# Completing a square for each off-diagonal term: one N–H σ bond and two unpaired electrons of triplet alanine with the three bonds at N in one plane

Triplet alanine (C₃H₇NO₂, SMILES CC(N)C(=O)O, with its heavy atoms numbered from the left), with the three bonds at N in one plane. Bond lengths in Å: N–H11 1.01. We keep 4 electrons in 4 localized ROHF/6-31G* orbitals of the triplet, and freeze the other 44. Filled in the mean field: 1 = σ(N–H11). Half filled: 2 = p(O5), 3 = sp(C4). Empty: 4 = σ*(N–H11). Only the repulsion integrals that round to at least 10 millihartree in size are kept, and the mean field of the others is included in h.

H = Σ h_pq E_pq + ½ Σ (pq|rs) (E_pq E_rs − δ_qr E_ps), where E_pq = a†_p↑ a_q↑ + a†_p↓ a_q↓. It is defined by these rounded integrals, in units of 5 millihartree, with h_pq = h_qp and (pq|rs) = (qp|rs) = (rs|pq). Any others are zero.
h11 = −386, h22 = −249, h33 = −215, h44 = −182, h12 = 1, h14 = −17, h23 = −7
(11|11) = 154, (11|22) = 32, (11|33) = 38, (11|44) = 137, (22|22) = 133, (22|33) = 71, (22|44) = 31, (33|33) = 114, (33|44) = 37, (44|44) = 135
(14|14) = 34
(11|14) = 11, (22|14) = 3, (33|14) = 3, (33|23) = 2, (44|14) = 3

Proved bounds are rounded outwards, the gaps between them come from the printed numbers, and a number after “at most” is rounded up. Means, estimates and other approximate numbers below are rounded one at a time, so a list of them can miss its exact total in the last digit, and one that shows as zero may just be small. The bounds and gains that are used to compare choices come from unrounded coefficients, so a proof with rounded ones can differ from them. Choices that are combined are tuned again together, so their gains do not simply add.

The aim is to bound the lowest energy E with two up and two down electrons from below, by using the Cauchy–Schwarz inequality to trade every term that moves electrons for terms that only count them.

## A trial state

H is small enough to diagonalize numerically, so we use the ground state and its energy to choose a short trial state, allowing up to nine configurations and 30 determinants in all. For an upper bound, mix these configurations, where |2↑↓0⟩ means a†_1↑ a†_1↓ a†_2↑ a†_3↓ acting on the vacuum, and so on:
φ1 = |2↑↓0⟩ − |2↓↑0⟩
φ2 = |2200⟩
φ3 = |0↑↓2⟩ − |0↓↑2⟩
φ4 = |0202⟩
φ5 = |2020⟩
The determinant |2↑↓0⟩ has the energy −2·386 − 249 − 215 + 154 + 2·32 + 2·38 + 71 = −871. By the Slater–Condon rules, the lower triangle of ⟨φi|H + 871|φj⟩ is
φ1: 0
φ2: −14, 16
φ3: 68, 0, 770
φ4: 0, 34, −14, 401
φ5: −10, 0, 0, 0, 89
Take ψ = 50 φ1 + 33 φ2 − 4 φ3 − 3 φ4 + 5 φ5. Then ⟨ψ|H + 871|ψ⟩ = −49890 and ⟨ψ|ψ⟩ = 6155, so E ≤ −871 − 49890/6155 ≤ −879.10.

## The terms to pay for

Write a1 = a_1↑ and b1 = a_1↓, x1 = a1†a1 and y1 = b1†b1 for their occupations, x1′ = 1 − x1, and so on. Let D be the part of H that is diagonal in these occupations. The ground state can be taken even or odd under reversing all spins. Then a term and its mirror image have the same mean, so we add their coefficients, and we average over each determinant and its mirror image. Measured from −871, D has the values
|2↑↓0⟩ 0, |2200⟩ 16, |2020⟩ 89, |↑2↓0⟩ 149, |↑↓↓↑⟩ 151, |2↑0↓⟩ 157, |↑↓20⟩ 170, |↑↓↑↓⟩ 185, |↑↑↓↓⟩ 185, |↑20↓⟩ 201, |20↑↓⟩ 209, |↑02↓⟩ 274, |↑↓02⟩ 341, |02↑↓⟩ 350, |0↑2↓⟩ 371, |0↑↓2⟩ 385, |↑0↓2⟩ 393, |0202⟩ 401, |0220⟩ 474, |0022⟩ 474, |2002⟩ 504

The amplitude of a single hop can depend on the other occupations. Wherever the hop can act, we can rewrite it by using x + x′ = 1 and the fixed numbers of electrons: the x add up to 2 and the y add up to 2. We choose the form whose pieces will be cheapest, which usually means factors that are rarely 1 in ψ:
a2†a1: 2 becomes 2 x3′ + 2 x3
a3†a2: −14 + 4 y3 becomes −10 y2′ − 10 y2 − 4 y3′
a4†a1: −34 + 22 y1 + 6 x2 + 6 y2 + 6 x3 + 6 y3 + 6 y4 becomes −16 y1′

The rest of H is then Σ t (X + X†), with these terms.

| term | X | t | 2t ⟨X⟩ in ψ |
| --- | --- | --- | --- |
| 1 | a1†b4†b1a4 | 34 | 0.00 |
| 2 | a4†b4†b1a1 | 34 | −5.51 |
| 3 | x3a2†a1 | 2 | 0.00 |
| 4 | x3′a2†a1 | 2 | 0.00 |
| 5 | y2a3†a2 | −10 | −5.40 |
| 6 | y2′a3†a2 | −10 | −0.81 |
| 7 | y3′a3†a2 | −4 | −2.16 |
| 8 | y1′a4†a1 | −16 | 0.00 |

## Choosing how to factor each term

If X = ±A†B, and α and β are positive with αβ ≥ t², then
α A†A + β B†B + t (X + X†) = (αA ± tB)†(αA ± tB)/α + (β − t²/α) B†B ≥ 0.
So the term can be traded for −α A†A − β B†B, which is diagonal. In a state where these two have the means p and q, the best ratio is α/β = q/p, and the trade costs 2|t| √(pq). We want the factoring with the smallest pq, among those with at most two fermion operators in each factor. To estimate p and q, use ψ, adding 0.001 to the probability of every determinant, without normalizing again, so that none is free.

Term 1, a1†b4†b1a4:
(b4a1)†(b1a4): ⟨x1y4⟩ ≈ 0.009 and ⟨x4y1⟩ ≈ 0.009, which costs about 0.61
−(b1†a1)†(b4†a4): ⟨x1y1′⟩ ≈ 0.009 and ⟨x4y4′⟩ ≈ 0.009, which costs about 0.61
(a4†a1)†(b4†b1): ⟨x1x4′⟩ ≈ 1.0053 and ⟨y1y4′⟩ ≈ 1.0053, which costs about 68.36
(b1†b4)†(a1†a4): ⟨y1′y4⟩ ≈ 0.0187 and ⟨x1′x4⟩ ≈ 0.0187, which costs about 1.27
−(a4†b4)†(a1†b1): ⟨x4′y4⟩ ≈ 0.009 and ⟨x1′y1⟩ ≈ 0.009, which costs about 0.61
(a4†b1†)†(a1†b4†): ⟨x4′y1′⟩ ≈ 0.009 and ⟨x1′y4′⟩ ≈ 0.009, which costs about 0.61
Take (b4a1)†(b1a4).

Term 2, a4†b4†b1a1:
(b4a4)†(b1a1): ⟨x4y4⟩ ≈ 0.01566 and ⟨x1y1⟩ ≈ 1.00234, which costs about 8.52
−(b1†a4)†(b4†a1): ⟨x4y1′⟩ ≈ 0.01566 and ⟨x1y4′⟩ ≈ 1.00234, which costs about 8.52
(a1†a4)†(b4†b1): ⟨x1′x4⟩ ≈ 0.01866 and ⟨y1y4′⟩ ≈ 1.00534, which costs about 9.31
(b1†b4)†(a4†a1): ⟨y1′y4⟩ ≈ 0.01866 and ⟨x1x4′⟩ ≈ 1.00534, which costs about 9.31
−(a1†b4)†(a4†b1): ⟨x1′y4⟩ ≈ 0.01566 and ⟨x4′y1⟩ ≈ 1.00234, which costs about 8.52
(a1†b1†)†(a4†b4†): ⟨x1′y1′⟩ ≈ 0.01566 and ⟨x4′y4′⟩ ≈ 1.00234, which costs about 8.52
Take (b4a4)†(b1a1).

Term 5, y2a3†a2:
(b2a3)†(b2a2): ⟨x3y2⟩ ≈ 0.4178 and ⟨x2y2⟩ ≈ 0.1874, which costs about 5.60
−(a2†b2)†(a3†b2): ⟨x2′y2⟩ ≈ 0.4178 and ⟨x3′y2⟩ ≈ 0.1874, which costs about 5.60
(y2)†(a3†a2): ⟨y2⟩ ≈ 0.605 and ⟨x2x3′⟩ ≈ 0.599, which costs about 12.04
(a2†a3)†(y2): ⟨x2′x3⟩ ≈ 0.425 and ⟨y2⟩ ≈ 0.605, which costs about 10.14
Take (b2a3)†(b2a2).

Term 8, y1′a4†a1:
(b1†a4)†(b1†a1): ⟨x4y1′⟩ ≈ 0.016 and ⟨x1y1′⟩ ≈ 0.009, which costs about 0.38
−(a1†b1†)†(a4†b1†): ⟨x1′y1′⟩ ≈ 0.016 and ⟨x4′y1′⟩ ≈ 0.009, which costs about 0.38
(y1′)†(a4†a1): ⟨y1′⟩ ≈ 0.0247 and ⟨x1x4′⟩ ≈ 1.0053, which costs about 5.04
(a1†a4)†(y1′): ⟨x1′x4⟩ ≈ 0.0187 and ⟨y1′⟩ ≈ 0.0247, which costs about 0.69
Take (b1†a4)†(b1†a1).

## Balancing the squares

Factor the other terms by the same rule. The bound will be the lowest value of what is left of D, so no determinant may be lowered too far. Each proof is tuned with a small margin for rounding and a slight preference for small α and β, which can lower its bound a little. With the ratios that suit ψ, |2↑↓0⟩ would be left at about −9.9. Shifting the ratios numerically, to make the lowest value as high as possible, gives these.

| term | t | X | α A†A | β B†B | slack in ψ |
| --- | --- | --- | --- | --- | --- |
| 1 | 34 | (b4a1)†(b1a4) | 34 x1y4 | 34 x4y1 | 0.00 |
| 2 | 34 | (b4a4)†(b1a1) | 293 x4y4 | 3.95 x1y1 | 0.36 |
| 3 | 2 | (a3a2)†(a3a1) | 127 x2x3 | 0.04 x1x3 | 0.02 |
| 4 | 2 | −(a1†a3†)†(a2†a3†) | 2 x1′x3′ | 2 x2′x3′ | 0.01 |
| 5 | −10 | (b2a3)†(b2a2) | 6.63 x3y2 | 15.1 x2y2 | 0.00 |
| 6 | −10 | (b2†a3)†(b2†a2) | 93 x3y2′ | 1.08 x2y2′ | 0.01 |
| 7 | −4 | (b3†a3)†(b3†a2) | 2.69 x3y3′ | 5.96 x2y3′ | 0.00 |
| 8 | −16 | (b1†a4)†(b1†a1) | 16 x4y1′ | 16 x1y1′ | 0.11 |

What is left of D is
|2↑↓0⟩ −9.17, |2200⟩ −9.01, |2020⟩ −7.99, |↑2↓0⟩ 54.76, |↑↓↓↑⟩ 19.135, |2↑0↓⟩ 114.53, |↑↓20⟩ 48.125, |↑↓↑↓⟩ 136.78, |↑↑↓↓⟩ 137.8, |↑20↓⟩ 136.94, |20↑↓⟩ 122.185, |↑02↓⟩ 138.98, |↑↓02⟩ −7.52, |02↑↓⟩ 254.76, |0↑2↓⟩ 249.145, |0↑↓2⟩ 69.8, |↑0↓2⟩ 1.155, |0202⟩ 68.94, |0220⟩ 325.27, |0022⟩ 72, |2002⟩ 137.05
Its lowest value gives E ≥ −871 − 9.17 = −880.17. That is at most 1.07 below the upper bound. The slacks in the table account for 0.51, and determinants that are left above the lowest for 0.56.

## Looking for better squares

No ratios can do much better with these squares, because they can't rule out a mixture of determinants with about these probabilities, each including its mirror image, in which the terms lower the energy by as much as the squares allow:
|2↑↓0⟩ 0.807, |2200⟩ 0.175, |2020⟩ 0.0046, |↑↓↓↑⟩ 0.000098, |↑↓02⟩ 0.013
These are rounded, and any under 0.000001 are left out, so they may not add up to exactly 1.

A new square can help only if it rules that mixture out.
- Another factoring can help only if its pq is smaller for the mixture.
- Putting 1 = a†a + aa† between A† and B, for any spin orbital, gives factors with one more fermion operator, which lower fewer determinants.
- A square of two products lets its term lower the energy, whatever its sign in ψ. If the term doesn't really lower the energy, add a third product that cancels the other two on ψ. Its cross terms change other terms' coefficients.

For each term, we scan all the other factorings, and all the ways to insert 1 just once in its present factoring, to find which cost least for the mixture. We also scan the terms' factors for a third product that cancels well. The candidates are the most promising few of each kind, judged by their costs and by the terms' signs in ψ.

With the best unrounded ratios, the squares so far give about −880.10. Here are the candidates that the scan picks, with costs from the unrounded probabilities, and each with the rise from that when all the ratios are balanced again (computed, not proved).
1. Factor some of term 1 as (a4†b1†)†(a1†b4†). Its cost for the mixture goes from 0.45 to 0.00. Rise: 0.41.
2. Insert x2 + x2′ in term 1, for −(b4a2a1)†(b1a4a2) + (a2†b4a1)†(a2†b1a4). Its cost for the mixture goes from 0.45 to 0.00. Rise: 0.13.
3. Factor some of term 2 as (a1†b1†)†(a4†b4†). Its cost for the mixture goes from 7.74 to 0.00. Rise: 0.92.
4. Insert x1 + x1′ in term 2, for −(a1†b4a4)†(x1b1). Its cost for the mixture goes from 7.74 to 5.48. Rise: 0.92.
5. Insert x1 + x1′ in term 8, for −(a1†b1†a4)†(x1b1†). Its cost for the mixture goes from 0.21 to 0.00. Rise: 0.19.
We add them in turn, largest rise first, and keep up to four that each gain more than 0.03 plus 6% of the gap to the upper bound, both alone and on top of those already kept. If together they close less than 15% of that gap, we keep none.
Take candidate 3, for a bound of about −879.18.

We scan again, and try five candidates, but none adds enough to keep. The best would raise the bound by about 0.01 (computed, not proved).

## The improved proof

| term | t | X | α A†A | β B†B | slack in ψ |
| --- | --- | --- | --- | --- | --- |
| 1 | 34 | (b4a1)†(b1a4) | 34 x1y4 | 34 x4y1 | 0.00 |
| 2 | 16.1 | (b4a4)†(b1a1) | 181 x4y4 | 1.44 x1y1 | 0.03 |
| 2 | 17.9 | (a1†b1†)†(a4†b4†) | 202 x1′y1′ | 1.59 x4′y4′ | 0.02 |
| 3 | 2 | (a3a2)†(a3a1) | 94 x2x3 | 0.05 x1x3 | 0.02 |
| 4 | 2 | −(a1†a3†)†(a2†a3†) | 0.34 x1′x3′ | 12 x2′x3′ | 0.00 |
| 5 | −10 | (b2a3)†(b2a2) | 6.63 x3y2 | 15.1 x2y2 | 0.00 |
| 6 | −10 | (b2†a3)†(b2†a2) | 93 x3y2′ | 1.08 x2y2′ | 0.01 |
| 7 | −4 | (b3†a3)†(b3†a2) | 2.66 x3y3′ | 6.03 x2y3′ | 0.00 |
| 8 | −16 | (b1†a4)†(b1†a1) | 2.47 x4y1′ | 104 x1y1′ | 0.02 |

What is left of D is
|2↑↓0⟩ −8.24, |2200⟩ −8.16, |2020⟩ −7.08, |↑2↓0⟩ 25.65, |↑↓↓↑⟩ −6.62, |2↑0↓⟩ 112.005, |↑↓20⟩ 19.03, |↑↓↑↓⟩ 93.62, |↑↑↓↓⟩ 93.815, |↑20↓⟩ 93.7, |20↑↓⟩ 119.705, |↑02↓⟩ 94.975, |↑↓02⟩ 63.04, |02↑↓⟩ 76.835, |0↑2↓⟩ 70.41, |0↑↓2⟩ −5.825, |↑0↓2⟩ 70.935, |0202⟩ −5.94, |0220⟩ 154.68, |0022⟩ −4.47, |2002⟩ 241.56
Its lowest value gives E ≥ −871 − 8.24 = −879.24. That is at most 0.14 below the upper bound. The slacks in the table account for 0.10, and determinants that are left above the lowest for 0.03. Rounding accounts for the remaining 0.01.

## Result

So −879.24 ≤ E ≤ −879.10 is proved for this Hamiltonian. The window is 0.14 wide (about 0.70 millihartree), against the 8.1 by which the upper bound lies below the lowest determinant. Diagonalizing in floating point gives E ≈ −879.15, which isn't part of the proof.

# The same method for one N–H σ bond and two unpaired electrons of triplet alanine with the three bonds at N each 32° out of plane

Triplet alanine (C₃H₇NO₂, SMILES CC(N)C(=O)O, with its heavy atoms numbered from the left), with the three bonds at N each 32° out of plane. Bond lengths in Å: N–H11 1.01. We keep 4 electrons in 4 localized ROHF/6-31G* orbitals of the triplet, and freeze the other 44. Filled in the mean field: 1 = σ(N–H11). Half filled: 2 = p(O5), 3 = sp(C4). Empty: 4 = σ*(N–H11). Only the repulsion integrals that round to at least 20 millihartree in size are kept, and the mean field of the others is included in h.

H = Σ h_pq E_pq + ½ Σ (pq|rs) (E_pq E_rs − δ_qr E_ps), where E_pq = a†_p↑ a_q↑ + a†_p↓ a_q↓. It is defined by these rounded integrals, in units of 5 millihartree, with h_pq = h_qp and (pq|rs) = (qp|rs) = (rs|pq). Any others are zero.
h11 = −384, h22 = −261, h33 = −233, h44 = −192, h12 = −1, h13 = −1, h14 = −7, h23 = −6, h34 = 10
(11|11) = 150, (11|22) = 35, (11|33) = 45, (11|44) = 135, (22|22) = 138, (22|33) = 71, (22|44) = 34, (33|33) = 111, (33|44) = 45, (44|44) = 132
(14|14) = 34
(11|14) = 7, (11|34) = −5, (33|34) = 6, (44|34) = −5

The aim is to bound the lowest energy E with two up and two down electrons from below, by using the Cauchy–Schwarz inequality to trade every term that moves electrons for terms that only count them.

## A trial state

H is small enough to diagonalize numerically, so we use the ground state and its energy to choose a short trial state, allowing up to nine configurations and 30 determinants in all. For an upper bound, mix these configurations, where |2↑↓0⟩ means a†_1↑ a†_1↓ a†_2↑ a†_3↓ acting on the vacuum, and so on:
φ1 = |2↑↓0⟩ − |2↓↑0⟩
φ2 = |2200⟩
φ3 = |0↑↓2⟩ − |0↓↑2⟩
φ4 = |2020⟩
φ5 = |0202⟩
The determinant |2↑↓0⟩ has the energy −2·384 − 261 − 233 + 150 + 2·35 + 2·45 + 71 = −881. By the Slater–Condon rules, the lower triangle of ⟨φi|H + 881|φj⟩ is
φ1: 0
φ2: −12, 19
φ3: 68, 0, 728
φ4: −12, 0, 0, 88
φ5: 0, 34, −12, 0, 381
Take ψ = 100 φ1 + 52 φ2 − 9 φ3 + 13 φ4 − 5 φ5. Then ⟨ψ|H + 881|ψ⟩ = −162419 and ⟨ψ|ψ⟩ = 23060, so E ≤ −881 − 162419/23060 ≤ −888.04.

## The terms to pay for

The ground state can be taken even or odd under reversing all spins. Then a term and its mirror image have the same mean, so we add their coefficients, and we average over each determinant and its mirror image. Measured from −881, D has the values
|2↑↓0⟩ 0, |2200⟩ 19, |2020⟩ 88, |↑2↓0⟩ 137, |↑↓↓↑⟩ 142, |↑↓20⟩ 148, |2↑0↓⟩ 150, |↑↓↑↓⟩ 176, |↑↑↓↓⟩ 176, |↑20↓⟩ 194, |20↑↓⟩ 209, |↑02↓⟩ 265, |↑↓02⟩ 323, |02↑↓⟩ 327, |0↑2↓⟩ 339, |0↑↓2⟩ 364, |0202⟩ 381, |↑0↓2⟩ 383, |0220⟩ 426, |0022⟩ 454, |2002⟩ 483

The amplitude of a single hop can depend on the other occupations. Wherever the hop can act, we can rewrite it by using x + x′ = 1 and the fixed numbers of electrons: the x add up to 2 and the y add up to 2. We choose the form whose pieces will be cheapest, which usually means factors that are rarely 1 in ψ:
a2†a1: −2 becomes −2 x3′ − 2 x3
a3†a1: −2 becomes −2 x2′ − 2 x2
a3†a2: −12 becomes −12 y2′ − 12 y2
a4†a1: −14 + 14 y1 becomes −14 y1′
a4†a3: 20 − 10 x1 − 10 y1 + 12 y3 − 10 y4 becomes 10 x1′ + 10 y1′ + 12 y3 − 10 y4

The rest of H is then Σ t (X + X†), with these terms.

| term | X | t | 2t ⟨X⟩ in ψ |
| --- | --- | --- | --- |
| 1 | a1†b4†b1a4 | 34 | 0.00 |
| 2 | a4†b4†b1a1 | 34 | −6.07 |
| 3 | x3a2†a1 | −2 | 0.00 |
| 4 | x3′a2†a1 | −2 | 0.00 |
| 5 | x2a3†a1 | −2 | 0.00 |
| 6 | x2′a3†a1 | −2 | 0.00 |
| 7 | y2a3†a2 | −12 | −5.46 |
| 8 | y2′a3†a2 | −12 | −1.35 |
| 9 | y1′a4†a1 | −14 | 0.00 |
| 10 | x1′a4†a3 | 10 | 0.00 |
| 11 | y1′a4†a3 | 10 | 0.00 |
| 12 | y3a4†a3 | 12 | 0.00 |
| 13 | y4a4†a3 | −10 | 0.00 |

## Choosing how to factor each term

Term 1, a1†b4†b1a4:
(b4a1)†(b1a4): ⟨x1y4⟩ ≈ 0.009 and ⟨x4y1⟩ ≈ 0.009, which costs about 0.61
−(b1†a1)†(b4†a4): ⟨x1y1′⟩ ≈ 0.009 and ⟨x4y4′⟩ ≈ 0.009, which costs about 0.61
(a4†a1)†(b4†b1): ⟨x1x4′⟩ ≈ 1.00389 and ⟨y1y4′⟩ ≈ 1.00389, which costs about 68.26
(b1†b4)†(a1†a4): ⟨y1′y4⟩ ≈ 0.0201 and ⟨x1′x4⟩ ≈ 0.0201, which costs about 1.37
−(a4†b4)†(a1†b1): ⟨x4′y4⟩ ≈ 0.009 and ⟨x1′y1⟩ ≈ 0.009, which costs about 0.61
(a4†b1†)†(a1†b4†): ⟨x4′y1′⟩ ≈ 0.009 and ⟨x1′y4′⟩ ≈ 0.009, which costs about 0.61
Take (b4a1)†(b1a4).

Term 2, a4†b4†b1a1:
(b4a4)†(b1a1): ⟨x4y4⟩ ≈ 0.0171 and ⟨x1y1⟩ ≈ 1.0009, which costs about 8.90
−(b1†a4)†(b4†a1): ⟨x4y1′⟩ ≈ 0.0171 and ⟨x1y4′⟩ ≈ 1.0009, which costs about 8.90
(a1†a4)†(b4†b1): ⟨x1′x4⟩ ≈ 0.0201 and ⟨y1y4′⟩ ≈ 1.0039, which costs about 9.66
(b1†b4)†(a4†a1): ⟨y1′y4⟩ ≈ 0.0201 and ⟨x1x4′⟩ ≈ 1.0039, which costs about 9.66
−(a1†b4)†(a4†b1): ⟨x1′y4⟩ ≈ 0.0171 and ⟨x4′y1⟩ ≈ 1.0009, which costs about 8.90
(a1†b1†)†(a4†b4†): ⟨x1′y1′⟩ ≈ 0.0171 and ⟨x4′y4′⟩ ≈ 1.0009, which costs about 8.90
Take (b4a4)†(b1a1).

Term 7, y2a3†a2:
(b2a3)†(b2a2): ⟨x3y2⟩ ≈ 0.4462 and ⟨x2y2⟩ ≈ 0.1273, which costs about 5.72
−(a2†b2)†(a3†b2): ⟨x2′y2⟩ ≈ 0.4462 and ⟨x3′y2⟩ ≈ 0.1273, which costs about 5.72
(y2)†(a3†a2): ⟨y2⟩ ≈ 0.5735 and ⟨x2x3′⟩ ≈ 0.5675, which costs about 13.69
(a2†a3)†(y2): ⟨x2′x3⟩ ≈ 0.456 and ⟨y2⟩ ≈ 0.574, which costs about 12.28
Take (b2a3)†(b2a2).

Term 9, y1′a4†a1:
(b1†a4)†(b1†a1): ⟨x4y1′⟩ ≈ 0.017 and ⟨x1y1′⟩ ≈ 0.009, which costs about 0.35
−(a1†b1†)†(a4†b1†): ⟨x1′y1′⟩ ≈ 0.017 and ⟨x4′y1′⟩ ≈ 0.009, which costs about 0.35
(y1′)†(a4†a1): ⟨y1′⟩ ≈ 0.0261 and ⟨x1x4′⟩ ≈ 1.0039, which costs about 4.53
(a1†a4)†(y1′): ⟨x1′x4⟩ ≈ 0.020 and ⟨y1′⟩ ≈ 0.026, which costs about 0.64
Take (b1†a4)†(b1†a1).

## Balancing the squares

Factor the other terms by the same rule. With the ratios that suit ψ, |2↑↓0⟩ would be left at about −9.0. Shifting the ratios numerically, to make the lowest value as high as possible, gives these.

| term | t | X | α A†A | β B†B | slack in ψ |
| --- | --- | --- | --- | --- | --- |
| 1 | 34 | (b4a1)†(b1a4) | 34 x1y4 | 34 x4y1 | 0.00 |
| 2 | 34 | (b4a4)†(b1a1) | 274 x4y4 | 4.22 x1y1 | 0.33 |
| 3 | −2 | (a3a2)†(a3a1) | 40 x2x3 | 0.1 x1x3 | 0.04 |
| 4 | −2 | −(a1†a3†)†(a2†a3†) | 2.13 x1′x3′ | 1.88 x2′x3′ | 0.01 |
| 5 | −2 | −(a3a2)†(a2a1) | 45 x2x3 | 0.09 x1x2 | 0.05 |
| 6 | −2 | (a1†a2†)†(a2†a3†) | 12 x1′x2′ | 0.34 x2′x3′ | 0.04 |
| 7 | −12 | (b2a3)†(b2a2) | 6.29 x3y2 | 22.9 x2y2 | 0.00 |
| 8 | −12 | (b2†a3)†(b2†a2) | 86.9 x3y2′ | 1.66 x2y2′ | 0.01 |
| 9 | −14 | (b1†a4)†(b1†a1) | 14 x4y1′ | 14 x1y1′ | 0.11 |
| 10 | 10 | −(a1†a3†)†(a1†a4†) | 3.81 x1′x3′ | 26.3 x1′x4′ | 0.02 |
| 11 | 10 | −(a3†b1†)†(a4†b1†) | 1.24 x3′y1′ | 81 x4′y1′ | 0.01 |
| 12 | 12 | (b3a4)†(b3a3) | 30.1 x4y3 | 4.79 x3y3 | 0.14 |
| 13 | −10 | −(a3†b4)†(a4†b4) | 2.65 x3′y4 | 37.8 x4′y4 | 0.01 |

What is left of D is
|2↑↓0⟩ −8.29, |2200⟩ −8.21, |2020⟩ −8.01, |↑2↓0⟩ 7.14, |↑↓↓↑⟩ −7.61, |↑↓20⟩ −7.415, |2↑0↓⟩ 89.57, |↑↓↑↓⟩ 53.555, |↑↑↓↓⟩ 63.635, |↑20↓⟩ 65.74, |20↑↓⟩ 92.22, |↑02↓⟩ 51.81, |↑↓02⟩ −7.18, |02↑↓⟩ 160.265, |0↑2↓⟩ 143.685, |0↑↓2⟩ 46.06, |0202⟩ 60.27, |↑0↓2⟩ −6.555, |0220⟩ 199.72, |0022⟩ 32.21, |2002⟩ 131.91
Its lowest value gives E ≥ −881 − 8.29 = −889.29. That is at most 1.25 below the upper bound. The slacks in the table account for 0.77, and determinants that are left above the lowest for 0.47. Rounding accounts for the remaining 0.01.

## Looking for better squares

No ratios can do much better with these squares, because they can't rule out a mixture of determinants with about these probabilities, each including its mirror image, in which the terms lower the energy by as much as the squares allow:
|2↑↓0⟩ 0.859, |2200⟩ 0.117, |2020⟩ 0.0070, |↑↓↓↑⟩ 0.0019, |↑↓20⟩ 0.00025, |↑↓02⟩ 0.015, |↑0↓2⟩ 0.00040
These are rounded, and any under 0.000001 are left out, so they may not add up to exactly 1.

With the best unrounded ratios, the squares so far give about −889.26. Here are the candidates that the scan picks, with costs from the unrounded probabilities, and each with the rise from that when all the ratios are balanced again (computed, not proved).
1. Factor some of term 1 as (a4†b1†)†(a1†b4†). Its cost for the mixture goes from 0.51 to 0.01. Rise: 0.44.
2. Insert x4 + x4′ in term 1, for −(a4†b4a1)†(x4b1). Its cost for the mixture goes from 0.51 to 0.00. Rise: 0.42.
3. Factor some of term 2 as (a1†b1†)†(a4†b4†). Its cost for the mixture goes from 8.26 to 0.00. Rise: 0.86.
4. Insert x1 + x1′ in term 2, for −(a1†b4a4)†(x1b1). Its cost for the mixture goes from 8.26 to 5.84. Rise: 0.86.
5. Insert x1 + x1′ in term 9, for −(a1†b1†a4)†(x1b1†). Its cost for the mixture goes from 0.24 to 0.00. Rise: 0.19.
Take candidate 4, for a bound of about −888.40.

We scan again, and try five candidates, but none adds enough to keep. The best would raise the bound by about 0.05 (computed, not proved).

## The improved proof

| term | t | X | α A†A | β B†B | slack in ψ |
| --- | --- | --- | --- | --- | --- |
| 1 | 34 | (b4a1)†(b1a4) | 34 x1y4 | 34 x4y1 | 0.00 |
| 2 | 34 | −(a1†b4a4)†(x1b1) | 348 x1′x4y4 | 3.33 x1y1 | 0.05 |
| 3 | −2 | (a3a2)†(a3a1) | 42 x2x3 | 0.1 x1x3 | 0.04 |
| 4 | −2 | −(a1†a3†)†(a2†a3†) | 0.84 x1′x3′ | 4.8 x2′x3′ | 0.00 |
| 5 | −2 | −(a3a2)†(a2a1) | 47 x2x3 | 0.09 x1x2 | 0.05 |
| 6 | −2 | (a1†a2†)†(a2†a3†) | 0.8 x1′x2′ | 5 x2′x3′ | 0.00 |
| 7 | −12 | (b2a3)†(b2a2) | 6.29 x3y2 | 22.9 x2y2 | 0.00 |
| 8 | −12 | (b2†a3)†(b2†a2) | 82.1 x3y2′ | 1.76 x2y2′ | 0.02 |
| 9 | −14 | (b1†a4)†(b1†a1) | 4.32 x4y1′ | 45.4 x1y1′ | 0.04 |
| 10 | 10 | −(a1†a3†)†(a1†a4†) | 4.59 x1′x3′ | 21.8 x1′x4′ | 0.02 |
| 11 | 10 | −(a3†b1†)†(a4†b1†) | 2.36 x3′y1′ | 42.5 x4′y1′ | 0.01 |
| 12 | 12 | (b3a4)†(b3a3) | 15 x4y3 | 9.6 x3y3 | 0.12 |
| 13 | −10 | −(a3†b4)†(a4†b4) | 4.1 x3′y4 | 24.4 x4′y4 | 0.02 |

What is left of D is
|2↑↓0⟩ −7.45, |2200⟩ −7.32, |2020⟩ −7.13, |↑2↓0⟩ 10.38, |↑↓↓↑⟩ −5.97, |↑↓20⟩ −6.075, |2↑0↓⟩ 92.595, |↑↓↑↓⟩ 71.56, |↑↑↓↓⟩ 78.15, |↑20↓⟩ 74.96, |20↑↓⟩ 105.97, |↑02↓⟩ 75.2, |↑↓02⟩ 76.365, |02↑↓⟩ 198.55, |0↑2↓⟩ 185.415, |0↑↓2⟩ −6.19, |0202⟩ −6.11, |↑0↓2⟩ 93.06, |0220⟩ 233.91, |0022⟩ −5.82, |2002⟩ 397.77
Its lowest value gives E ≥ −881 − 7.45 = −888.45. That is at most 0.41 below the upper bound. The slacks in the table account for 0.37, and determinants that are left above the lowest for 0.03. Rounding accounts for the remaining 0.01.

## Result

So −888.45 ≤ E ≤ −888.04 is proved for this Hamiltonian. The window is 0.41 wide (about 2.0 millihartree), against the 7.04 by which the upper bound lies below the lowest determinant. Diagonalizing in floating point gives E ≈ −888.09, which isn't part of the proof.

# The same method for one N–H σ bond and two unpaired electrons of triplet alanine with the three bonds at N each 40° out of plane

Triplet alanine (C₃H₇NO₂, SMILES CC(N)C(=O)O, with its heavy atoms numbered from the left), with the three bonds at N each 40° out of plane. Bond lengths in Å: N–H11 1.01. We keep 4 electrons in 4 localized ROHF/6-31G* orbitals of the triplet, and freeze the other 44. Filled in the mean field: 1 = σ(N–H11). Half filled: 2 = p(O5), 3 = sp(C4). Empty: 4 = σ*(N–H11). Only the repulsion integrals that round to at least 30 millihartree in size are kept, and the mean field of the others is included in h.

H = Σ h_pq E_pq + ½ Σ (pq|rs) (E_pq E_rs − δ_qr E_ps), where E_pq = a†_p↑ a_q↑ + a†_p↓ a_q↓. It is defined by these rounded integrals, in units of 5 millihartree, with h_pq = h_qp and (pq|rs) = (qp|rs) = (rs|pq). Any others are zero.
h11 = −382, h22 = −265, h33 = −240, h44 = −195, h12 = −1, h13 = −1, h23 = −6, h34 = 13
(11|11) = 148, (11|22) = 35, (11|33) = 47, (11|44) = 133, (22|22) = 139, (22|33) = 71, (22|44) = 36, (33|33) = 110, (33|44) = 49, (44|44) = 132
(14|14) = 34
(11|34) = −6, (33|34) = 8, (44|34) = −6

The aim is to bound the lowest energy E with two up and two down electrons from below, by using the Cauchy–Schwarz inequality to trade every term that moves electrons for terms that only count them.

## A trial state

H is small enough to diagonalize numerically, so we use the ground state and its energy to choose a short trial state, allowing up to nine configurations and 30 determinants in all. For an upper bound, mix these configurations, where |2↑↓0⟩ means a†_1↑ a†_1↓ a†_2↑ a†_3↓ acting on the vacuum, and so on:
φ1 = |2↑↓0⟩ − |2↓↑0⟩
φ2 = |2200⟩
φ3 = |0↑↓2⟩ − |0↓↑2⟩
φ4 = |2020⟩
φ5 = |0202⟩
The determinant |2↑↓0⟩ has the energy −2·382 − 265 − 240 + 148 + 2·35 + 2·47 + 71 = −886. By the Slater–Condon rules, the lower triangle of ⟨φi|H + 886|φj⟩ is
φ1: 0
φ2: −12, 19
φ3: 68, 0, 728
φ4: −12, 0, 0, 88
φ5: 0, 34, −12, 0, 381
Take ψ = 100 φ1 + 52 φ2 − 9 φ3 + 13 φ4 − 5 φ5. Then ⟨ψ|H + 886|ψ⟩ = −162419 and ⟨ψ|ψ⟩ = 23060, so E ≤ −886 − 162419/23060 ≤ −893.04.

## The terms to pay for

The ground state can be taken even or odd under reversing all spins. Then a term and its mirror image have the same mean, so we add their coefficients, and we average over each determinant and its mirror image. Measured from −886, D has the values
|2↑↓0⟩ 0, |2200⟩ 19, |2020⟩ 88, |↑2↓0⟩ 132, |↑↓20⟩ 140, |↑↓↓↑⟩ 141, |2↑0↓⟩ 148, |↑↓↑↓⟩ 175, |↑↑↓↓⟩ 175, |↑20↓⟩ 193, |20↑↓⟩ 210, |↑02↓⟩ 264, |↑↓02⟩ 320, |02↑↓⟩ 323, |0↑2↓⟩ 332, |0↑↓2⟩ 364, |0202⟩ 381, |↑0↓2⟩ 383, |0220⟩ 409, |0022⟩ 454, |2002⟩ 476

The amplitude of a single hop can depend on the other occupations. Wherever the hop can act, we can rewrite it by using x + x′ = 1 and the fixed numbers of electrons: the x add up to 2 and the y add up to 2. We choose the form whose pieces will be cheapest, which usually means factors that are rarely 1 in ψ:
a2†a1: −2 becomes −2 x3′ − 2 x3
a3†a1: −2 becomes −2 x2′ − 2 x2
a3†a2: −12 becomes −12 y2′ − 12 y2
a4†a3: 26 − 12 x1 − 12 y1 + 16 y3 − 12 y4 becomes 12 x1′ + 12 y1′ + 16 y3 + 2 y4′ − 10 y4

The rest of H is then Σ t (X + X†), with these terms.

| term | X | t | 2t ⟨X⟩ in ψ |
| --- | --- | --- | --- |
| 1 | a1†b4†b1a4 | 34 | 0.00 |
| 2 | a4†b4†b1a1 | 34 | −6.07 |
| 3 | x3a2†a1 | −2 | 0.00 |
| 4 | x3′a2†a1 | −2 | 0.00 |
| 5 | x2a3†a1 | −2 | 0.00 |
| 6 | x2′a3†a1 | −2 | 0.00 |
| 7 | y2a3†a2 | −12 | −5.46 |
| 8 | y2′a3†a2 | −12 | −1.35 |
| 9 | x1′a4†a3 | 12 | 0.00 |
| 10 | y1′a4†a3 | 12 | 0.00 |
| 11 | y3a4†a3 | 16 | 0.00 |
| 12 | y4a4†a3 | −10 | 0.00 |
| 13 | y4′a4†a3 | 2 | 0.00 |

## Choosing how to factor each term

Term 1, a1†b4†b1a4:
(b4a1)†(b1a4): ⟨x1y4⟩ ≈ 0.009 and ⟨x4y1⟩ ≈ 0.009, which costs about 0.61
−(b1†a1)†(b4†a4): ⟨x1y1′⟩ ≈ 0.009 and ⟨x4y4′⟩ ≈ 0.009, which costs about 0.61
(a4†a1)†(b4†b1): ⟨x1x4′⟩ ≈ 1.00389 and ⟨y1y4′⟩ ≈ 1.00389, which costs about 68.26
(b1†b4)†(a1†a4): ⟨y1′y4⟩ ≈ 0.0201 and ⟨x1′x4⟩ ≈ 0.0201, which costs about 1.37
−(a4†b4)†(a1†b1): ⟨x4′y4⟩ ≈ 0.009 and ⟨x1′y1⟩ ≈ 0.009, which costs about 0.61
(a4†b1†)†(a1†b4†): ⟨x4′y1′⟩ ≈ 0.009 and ⟨x1′y4′⟩ ≈ 0.009, which costs about 0.61
Take (b4a1)†(b1a4).

Term 2, a4†b4†b1a1:
(b4a4)†(b1a1): ⟨x4y4⟩ ≈ 0.0171 and ⟨x1y1⟩ ≈ 1.0009, which costs about 8.90
−(b1†a4)†(b4†a1): ⟨x4y1′⟩ ≈ 0.0171 and ⟨x1y4′⟩ ≈ 1.0009, which costs about 8.90
(a1†a4)†(b4†b1): ⟨x1′x4⟩ ≈ 0.0201 and ⟨y1y4′⟩ ≈ 1.0039, which costs about 9.66
(b1†b4)†(a4†a1): ⟨y1′y4⟩ ≈ 0.0201 and ⟨x1x4′⟩ ≈ 1.0039, which costs about 9.66
−(a1†b4)†(a4†b1): ⟨x1′y4⟩ ≈ 0.0171 and ⟨x4′y1⟩ ≈ 1.0009, which costs about 8.90
(a1†b1†)†(a4†b4†): ⟨x1′y1′⟩ ≈ 0.0171 and ⟨x4′y4′⟩ ≈ 1.0009, which costs about 8.90
Take (b4a4)†(b1a1).

Term 7, y2a3†a2:
(b2a3)†(b2a2): ⟨x3y2⟩ ≈ 0.4462 and ⟨x2y2⟩ ≈ 0.1273, which costs about 5.72
−(a2†b2)†(a3†b2): ⟨x2′y2⟩ ≈ 0.4462 and ⟨x3′y2⟩ ≈ 0.1273, which costs about 5.72
(y2)†(a3†a2): ⟨y2⟩ ≈ 0.5735 and ⟨x2x3′⟩ ≈ 0.5675, which costs about 13.69
(a2†a3)†(y2): ⟨x2′x3⟩ ≈ 0.456 and ⟨y2⟩ ≈ 0.574, which costs about 12.28
Take (b2a3)†(b2a2).

Term 10, y1′a4†a3:
(b1†a4)†(b1†a3): ⟨x4y1′⟩ ≈ 0.0171 and ⟨x3y1′⟩ ≈ 0.0125, which costs about 0.35
−(a3†b1†)†(a4†b1†): ⟨x3′y1′⟩ ≈ 0.014 and ⟨x4′y1′⟩ ≈ 0.009, which costs about 0.27
(y1′)†(a4†a3): ⟨y1′⟩ ≈ 0.0261 and ⟨x3x4′⟩ ≈ 0.4530, which costs about 2.61
(a3†a4)†(y1′): ⟨x3′x4⟩ ≈ 0.017 and ⟨y1′⟩ ≈ 0.026, which costs about 0.50
Take −(a3†b1†)†(a4†b1†).

Term 11, y3a4†a3:
(b3a4)†(b3a3): ⟨x4y3⟩ ≈ 0.013 and ⟨x3y3⟩ ≈ 0.016, which costs about 0.46
−(a3†b3)†(a4†b3): ⟨x3′y3⟩ ≈ 0.446 and ⟨x4′y3⟩ ≈ 0.450, which costs about 14.34
(y3)†(a4†a3): ⟨y3⟩ ≈ 0.4625 and ⟨x3x4′⟩ ≈ 0.4530, which costs about 14.65
(a3†a4)†(y3): ⟨x3′x4⟩ ≈ 0.0166 and ⟨y3⟩ ≈ 0.4625, which costs about 2.80
Take (b3a4)†(b3a3).

## Balancing the squares

Factor the other terms by the same rule. With the ratios that suit ψ, |2↑↓0⟩ would be left at about −9.2. Shifting the ratios numerically, to make the lowest value as high as possible, gives these.

| term | t | X | α A†A | β B†B | slack in ψ |
| --- | --- | --- | --- | --- | --- |
| 1 | 34 | (b4a1)†(b1a4) | 34 x1y4 | 34 x4y1 | 0.00 |
| 2 | 34 | (b4a4)†(b1a1) | 283 x4y4 | 4.09 x1y1 | 0.28 |
| 3 | −2 | (a3a2)†(a3a1) | 35 x2x3 | 0.12 x1x3 | 0.05 |
| 4 | −2 | −(a1†a3†)†(a2†a3†) | 2.17 x1′x3′ | 1.85 x2′x3′ | 0.01 |
| 5 | −2 | −(a3a2)†(a2a1) | 39 x2x3 | 0.11 x1x2 | 0.06 |
| 6 | −2 | (a1†a2†)†(a2†a3†) | 15 x1′x2′ | 0.27 x2′x3′ | 0.05 |
| 7 | −12 | (b2a3)†(b2a2) | 6.29 x3y2 | 22.9 x2y2 | 0.00 |
| 8 | −12 | (b2†a3)†(b2†a2) | 84.8 x3y2′ | 1.7 x2y2′ | 0.01 |
| 9 | 12 | −(a1†a3†)†(a1†a4†) | 5.36 x1′x3′ | 26.9 x1′x4′ | 0.02 |
| 10 | 12 | −(a3†b1†)†(a4†b1†) | 1.66 x3′y1′ | 87.1 x4′y1′ | 0.01 |
| 11 | 16 | (b3a4)†(b3a3) | 37.3 x4y3 | 6.87 x3y3 | 0.18 |
| 12 | −10 | −(a3†b4)†(a4†b4) | 3.1 x3′y4 | 32.3 x4′y4 | 0.01 |
| 13 | 2 | (b4†a4)†(b4†a3) | 36 x4y4′ | 0.12 x3y4′ | 0.05 |

What is left of D is
|2↑↓0⟩ −8.26, |2200⟩ −8.1, |2020⟩ −8, |↑2↓0⟩ 11.01, |↑↓20⟩ −7.445, |↑↓↓↑⟩ −7.39, |2↑0↓⟩ 72.245, |↑↓↑↓⟩ 36.83, |↑↑↓↓⟩ 49.31, |↑20↓⟩ 52.2, |20↑↓⟩ 75.59, |↑02↓⟩ 34.36, |↑↓02⟩ −6.605, |02↑↓⟩ 145.56, |0↑2↓⟩ 124.375, |0↑↓2⟩ 44.71, |0202⟩ 62.81, |↑0↓2⟩ −5.99, |0220⟩ 184.82, |0022⟩ 27.03, |2002⟩ 115.69
Its lowest value gives E ≥ −886 − 8.26 = −894.26. That is at most 1.22 below the upper bound. The slacks in the table account for 0.73, and determinants that are left above the lowest for 0.47. Rounding accounts for the remaining 0.02.

## Looking for better squares

No ratios can do much better with these squares, because they can't rule out a mixture of determinants with about these probabilities, each including its mirror image, in which the terms lower the energy by as much as the squares allow:
|2↑↓0⟩ 0.859, |2200⟩ 0.117, |2020⟩ 0.0072, |↑↓20⟩ 0.00030, |↑↓↓↑⟩ 0.0025, |↑↓02⟩ 0.014, |↑0↓2⟩ 0.00025
These are rounded, and any under 0.000001 are left out, so they may not add up to exactly 1.

With the best unrounded ratios, the squares so far give about −894.20. Here are the candidates that the scan picks, with costs from the unrounded probabilities, and each with the rise from that when all the ratios are balanced again (computed, not proved).
1. Factor some of term 1 as (a4†b1†)†(a1†b4†). Its cost for the mixture goes from 0.48 to 0.01. Rise: 0.41.
2. Insert x4 + x4′ in term 1, for −(a4†b4a1)†(x4b1). Its cost for the mixture goes from 0.48 to 0.00. Rise: 0.39.
3. Factor some of term 2 as (a1†b1†)†(a4†b4†). Its cost for the mixture goes from 7.99 to 0.00. Rise: 0.74.
4. Insert x1 + x1′ in term 2, for −(a1†b4a4)†(x1b1). Its cost for the mixture goes from 7.99 to 5.65. Rise: 0.74.
5. Insert x2 + x2′ in term 8, for −(a2†b2†a3)†(x2b2†). Its cost for the mixture goes from 1.48 to 1.36. Rise: 0.08.
Take candidate 4, for a bound of about −893.46.

We scan again, and try five candidates, but none adds enough to keep. The best would raise the bound by about 0.05 (computed, not proved).

## The improved proof

| term | t | X | α A†A | β B†B | slack in ψ |
| --- | --- | --- | --- | --- | --- |
| 1 | 34 | (b4a1)†(b1a4) | 34 x1y4 | 34 x4y1 | 0.00 |
| 2 | 34 | −(a1†b4a4)†(x1b1) | 349 x1′x4y4 | 3.32 x1y1 | 0.05 |
| 3 | −2 | (a3a2)†(a3a1) | 45 x2x3 | 0.09 x1x3 | 0.04 |
| 4 | −2 | −(a1†a3†)†(a2†a3†) | 1.06 x1′x3′ | 3.8 x2′x3′ | 0.00 |
| 5 | −2 | −(a3a2)†(a2a1) | 51 x2x3 | 0.08 x1x2 | 0.04 |
| 6 | −2 | (a1†a2†)†(a2†a3†) | 0.71 x1′x2′ | 5.7 x2′x3′ | 0.00 |
| 7 | −12 | (b2a3)†(b2a2) | 6.27 x3y2 | 23 x2y2 | 0.00 |
| 8 | −12 | (b2†a3)†(b2†a2) | 77.8 x3y2′ | 1.86 x2y2′ | 0.03 |
| 9 | 12 | −(a1†a3†)†(a1†a4†) | 6.46 x1′x3′ | 22.3 x1′x4′ | 0.03 |
| 10 | 12 | −(a3†b1†)†(a4†b1†) | 2.39 x3′y1′ | 60.4 x4′y1′ | 0.01 |
| 11 | 16 | (b3a4)†(b3a3) | 18.4 x4y3 | 13.92 x3y3 | 0.17 |
| 12 | −10 | −(a3†b4)†(a4†b4) | 5.24 x3′y4 | 19.1 x4′y4 | 0.02 |
| 13 | 2 | (b4†a4)†(b4†a3) | 47 x4y4′ | 0.09 x3y4′ | 0.04 |

What is left of D is
|2↑↓0⟩ −7.515, |2200⟩ −7.4, |2020⟩ −7.22, |↑2↓0⟩ 15.235, |↑↓20⟩ −6.37, |↑↓↓↑⟩ −6.175, |2↑0↓⟩ 69.29, |↑↓↑↓⟩ 60.68, |↑↑↓↓⟩ 69.43, |↑20↓⟩ 65.135, |20↑↓⟩ 86.735, |↑02↓⟩ 65.385, |↑↓02⟩ 95.625, |02↑↓⟩ 160.31, |0↑2↓⟩ 143.115, |0↑↓2⟩ −6.195, |0202⟩ −6.15, |↑0↓2⟩ 117.48, |0220⟩ 187.02, |0022⟩ −5.83, |2002⟩ 389.94
Its lowest value gives E ≥ −886 − 7.515 = −893.515. That is at most 0.48 below the upper bound. The slacks in the table account for 0.43, and determinants that are left above the lowest for 0.03. Rounding accounts for the remaining 0.02.

## Result

So, rounding outwards, −893.52 ≤ E ≤ −893.04 is proved for this Hamiltonian. The window is 0.48 wide (about 2.4 millihartree), against the 7.04 by which the upper bound lies below the lowest determinant. Diagonalizing in floating point gives E ≈ −893.10, which isn't part of the proof.